Linear H₄³⁺ along a magnetic field of 2.4e10 T

Nuclei of charges 1, 1, 1 and 1 are fixed on the z axis at −0.135, −0.045, 0.045 and 0.135, at distances r₁, r₂, r₃ and r₄ from the electron. In atomic units the nonrelativistic electron has H = ½(p + A)² − 50000 − 1/r₁ − 1/r₂ − 1/r₃ − 1/r₄, with A = 50000(−y, x, 0), so B = 100000, and the lowest Landau level is at 0. In the 3D continuum, enclose E, the lowest level with L_z = −3.

Bounds, including those on constants and percentages, are rounded outwards (lower ones down, upper ones up), as are the least and greatest depths. Gaps and percentages come from the printed numbers.

A share 0.0022 of p²/2 holds the united charge's level n = 4 at −0.5/0.0022, and lowers the Landau level by 200000(1 − √0.9978) ≈ 220, so E ≥ −448.

The Landau level n costs 100000n. Let Vₙ(z) be the attraction's element between levels 0 and n. A unit charge at the origin has V₀ = √50000·[(15 − 18ζ² + 12ζ⁴ − 8ζ⁶)g + 30ζ − 16ζ³ + 8ζ⁵]/48, with ζ = √50000·|z| and g = √π exp(ζ²) erfc ζ. That peaks at (5/16)√(50000π) ≤ 123.9, where (Vₙ/V₀)² = 1/16, 9/640 and 5/1024 for n = 1, 2, 3, and falls as 1/|z| − 0.00004/|z|³. On n ≥ 1, a computed matrix norm gives 1/r ≤ 0.43n√B, so the attraction uses at most 4·0.43/√100000 ≤ 0.0055 of those levels' cost. Completing the square on them puts E between the lowest levels of the 1D wells V₀ (of all the nuclei) and
  W = V₀ + Y/0.9945,  Y = Σ Vₙχₙ over all n ≥ 1.
Freezing z gives χₙ = Vₙ/(100000n), and Schur's test allows the smoothed χₙ = (100000n + ½p_z²)⁻¹Vₙ. The table's Y is summed from unrounded Vₙ.
z | axial attraction | V₀ | V₁ | V₂ | frozen Y | smoothed Y
0 | 59.3 | 58.4 | 0.425 | 0.0090 | 1.8e-6 | 1.9e-6
0.045 | ∞ | 152 | 31.0 | 15 | 0.011 | 0.0095
0.09 | 56.3 | 55.4 | 0.418 | 0.0089 | 1.8e-6 | 1.8e-6
0.135 | ∞ | 144 | 31.0 | 15 | 0.011 | 0.0095
0.13725 | 464 | 138 | 27.0 | 12 | 0.0082 | 0.0074
0.1395 | 242 | 125 | 19.7 | 7.1 | 0.0042 | 0.0042
0.144 | 130 | 99.4 | 9.15 | 2.1 | 8.6e-4 | 9.7e-4
0.153 | 73.3 | 67.7 | 2.35 | 0.24 | 5.6e-5 | 6.3e-5
0.18 | 37.2 | 36.8 | 0.215 | 0.0045 | 4.6e-7 | 4.7e-7
0.315 | 14.3 | 14.2 | 0.00508 | 5.8e-6 | 2.6e-10 | 2.6e-10

The nodes of u″ = −q²u, q² = 2(depth + ε), count the levels below ε. Take ε = −83 with the frozen W's greatest depth in each step, and ε = −50.3 with V₀'s least. Start from u′(0) = 0, by symmetry, and carry q and u′/u unrounded.
z | greatest | q | final u′/u | least | q | final u′/u
0 to 0.025 | 75.3 | 3.92i | 0.384 | 58.3 | 4.00 | −0.401
0.025 to 0.036 | 109 | 7.21 | −0.189 | 75.1 | 7.04 | −0.952
0.036 to 0.046 | 152 | 11.7 | −1.58 | 108 | 10.7 | −2.13
0.046 to 0.055 | 151 | 11.7 | −2.85 | 103 | 10.3 | −3.14
0.055 to 0.07 | 104 | 6.48 | −3.63 | 66.4 | 5.67 | −3.81
0.07 to 0.1 | 66.6 | 5.73i | −2.98 | 55.3 | 3.16 | −4.64
0.1 to 0.12 | 80.9 | 2.05i | −3.08 | 56.7 | 3.58 | −5.40
0.12 to 0.136 | 145 | 11.1 | −5.35 | 80.7 | 7.80 | −6.98
0.136 to 0.15 | 143 | 11.0 | −7.62 | 75.6 | 7.11 | −8.53
0.15 to 0.18 | 75.8 | 3.79i | −9.31 | 36.7 | 5.22i | −10.3
Beyond 0.18 the depths 36.9 and 0 add a node if u′/u < −9.60 and −10.0. With 0 and 1 nodes in z > 0, −83 ≤ E ≤ −50.3.

With fine steps, and χ₁ to χ_N smoothed and used in the trial f(z)(|0⟩ + Σχₙ|n⟩):
N | lower | upper | gap/binding | seconds
0 | −65.1370 | −65.1323 | 0.0072% | 1
1 | −65.1369 | −65.1331 | 0.0058% | 1
3 | −65.1369 | −65.1332 | 0.0057% | 1
Relative gaps use the electron's binding energy at the best upper bound, 65.1332, or about 1770 eV. The adiabatic approximation, which keeps V₀ alone, has its level between −65.1359 and −65.1323. So the fine steps account for a gap of at most 0.0056%, and that approximation misses at most 0.0071% of the binding. The binding energy is overstated 6.9 times by the shared kinetic energy.

The adiabatic state has ⟨V₀⟩ ≈ 76.2 and √⟨z²⟩ ≈ 0.109 (uncertified), and rms distance from the axis √(8/100000) ≈ 0.00894.

At spacing R the nuclei repel with (13/3)/R:
R | E from | to | total from | to
0.0225 | −106.111 | −106.104 | 86.481 | 86.489
0.045 | −88.045 | −88.039 | 8.251 | 8.258
0.0675 | −74.801 | −74.796 | −10.604 | −10.598
0.09 | −65.137 | −65.133 | −16.989 | −16.984
0.135 | −52.198 | −52.194 | −20.100 | −20.095
0.18 | −43.998 | −43.995 | −19.924 | −19.920
0.36 | −28.785 | −28.783 | −16.748 | −16.745
So among equal spacings the total has a local minimum between R = 0.09 and 0.18. A lone H with L_z = −3 has its lowest level between −15.801 and −15.799, so at R = 0.135 the ion lies at least 4.29 below that and distant bare nuclei. The loss of a single nucleus isn't tested.